The hyperfine ground state of an organic triplet with 11 nuclei

A spin 1, S₁, has H = Σ A S₁·I (model values, MHz) with 1 × ¹⁴N (I = 1, A = 50), 2 × ¹H (I = 1/2, A = 12), 2 × ¹⁴N (I = 1, A = 3), 4 × ¹³C (I = 1/2, A = −40) and 2 × ¹³C (I = 1/2, A = −60). Bound the lowest energy E₀.

Bounds are rounded outwards (lower ones down, upper ones up), term by term in the sums for δ. Errors come from the printed bounds.

E₀ is at least the sum of the minima of H's parts, and for spins a ≤ b a dot product lies between −a(b+1) and ab. Nucleus by nucleus, E₀ ≥ −50×1×(1 + 1) − 2×12×(1/2)×(1 + 1) − 2×3×1×(1 + 1) − 4×40×1×(1/2) − 2×60×1×(1/2) = −276.

Call the groups' total spins S₂ to S₆. A star of bonds has no sign problem, so by Perron–Frobenius the ground state has each at its largest size, K = 1 for S₂, 2×1/2 = 1 for S₃, 2×1 = 2 for S₄, 4×1/2 = 2 for S₅ and 2×1/2 = 1 for S₆. Lieb–Mattis gives its total spin, S = |1 + 1 + 2 − 2 − 1 − 1| = 0. The collinear state gives E₀ ≤ −1×(50×1 + 12×1 + 3×2 + 40×2 + 60×1) = −208, and group by group E₀ ≥ −50×1×(1 + 1) − 12×1×(1 + 1) − 3×1×(2 + 1) − 40×1×2 − 60×1×1 = −273.

Slice the couplings into nested layers, each with one coupling to a sum of spins S(…):
  38 S₁·S₂ ≥ −38×1×(1 + 1) = −76
  9 S₁·S(2,3) ≥ −9×1×(2 + 1) = −27
  3 S₁·S(2,3,4) ≥ −3×1×(4 + 1) = −15
  −40 S₁·S₅ ≥ −40×1×2 = −80
  −60 S₁·S₆ ≥ −60×1×1 = −60
So E₀ ≥ −258.

The negative couplings give at least −140, and the positive ones can be treated better. Split S₁ into 2 spins 1/2, and minimize each alone. For spin 1/2 and A > 0 the ground state has every group up and the central spin down, mixed with single flip-flops. Its energy is −ΣAK/2 − δ, where the secular equation reads δ = Σ A²K/(2ΣAK + 2δ − A). Here 2ΣAK = 136 and A²K = 50²×1 = 2500, 12²×1 = 144, 3²×2 = 18. The right side falls with δ, so upper and lower bounds alternate, starting from half the largest A:
  δ ≤ 25 gives δ ≥ 2500/136 + 144/174 + 18/183 ≥ 18.38 + 0.82 + 0.09 = 19.29
  δ ≥ 19.29 gives δ ≤ 2500/124.58 + 144/162.58 + 18/171.58 ≤ 20.07 + 0.89 + 0.11 = 21.07
  δ ≤ 21.07 gives δ ≥ 2500/128.14 + 144/166.14 + 18/175.14 ≥ 19.509 + 0.866 + 0.102 = 20.477
  δ ≥ 20.477 gives δ ≤ 2500/126.954 + 144/164.954 + 18/173.954 ≤ 19.693 + 0.873 + 0.104 = 20.67
So E₀ ≥ −140 − 2×(136/4 + 20.67) = −249.34.

From above, couple spins of sizes a and b to c (a ⊗ b → c), step by step. In a coupled state Sᵢ acts as gᵢS(X) (projection theorem), with g = 1 at first. Joining X to Y adds the energy G times the product S(X)·S(Y), where G = Σ A gᵢgⱼ over the bonds between them:
  Align S(1,5,6) to 4: g = 1/4 for spin 1 and 1/2 for spin 2, inner bonds −40×2 − 60×1 = −140.
  Align S(2,3,4) to 4: g = 1/4 for spin 1 and 1/2 for spin 2.
  S(1,5,6) with S(2,3,4), 4 ⊗ 4 → 0: product (0 − 20 − 20)/2 = −20, G = 50×(1/4)×(1/4) + 12×(1/4)×(1/4) + 3×(1/4)×(1/2) = 4.25, energy −85.
So E₀ ≤ −140 − 85 = −225, with S = 0.

Diagonalizing 301 states certifies −230.66 ≤ E₀ ≤ −230.65 MHz. Measured from the upper end, and relative to the 22.65 that it gains below the collinear state, the errors are 200% for nuclei, 187% for groups, 121% for layers, 83% for δ and 25% for the coupled state.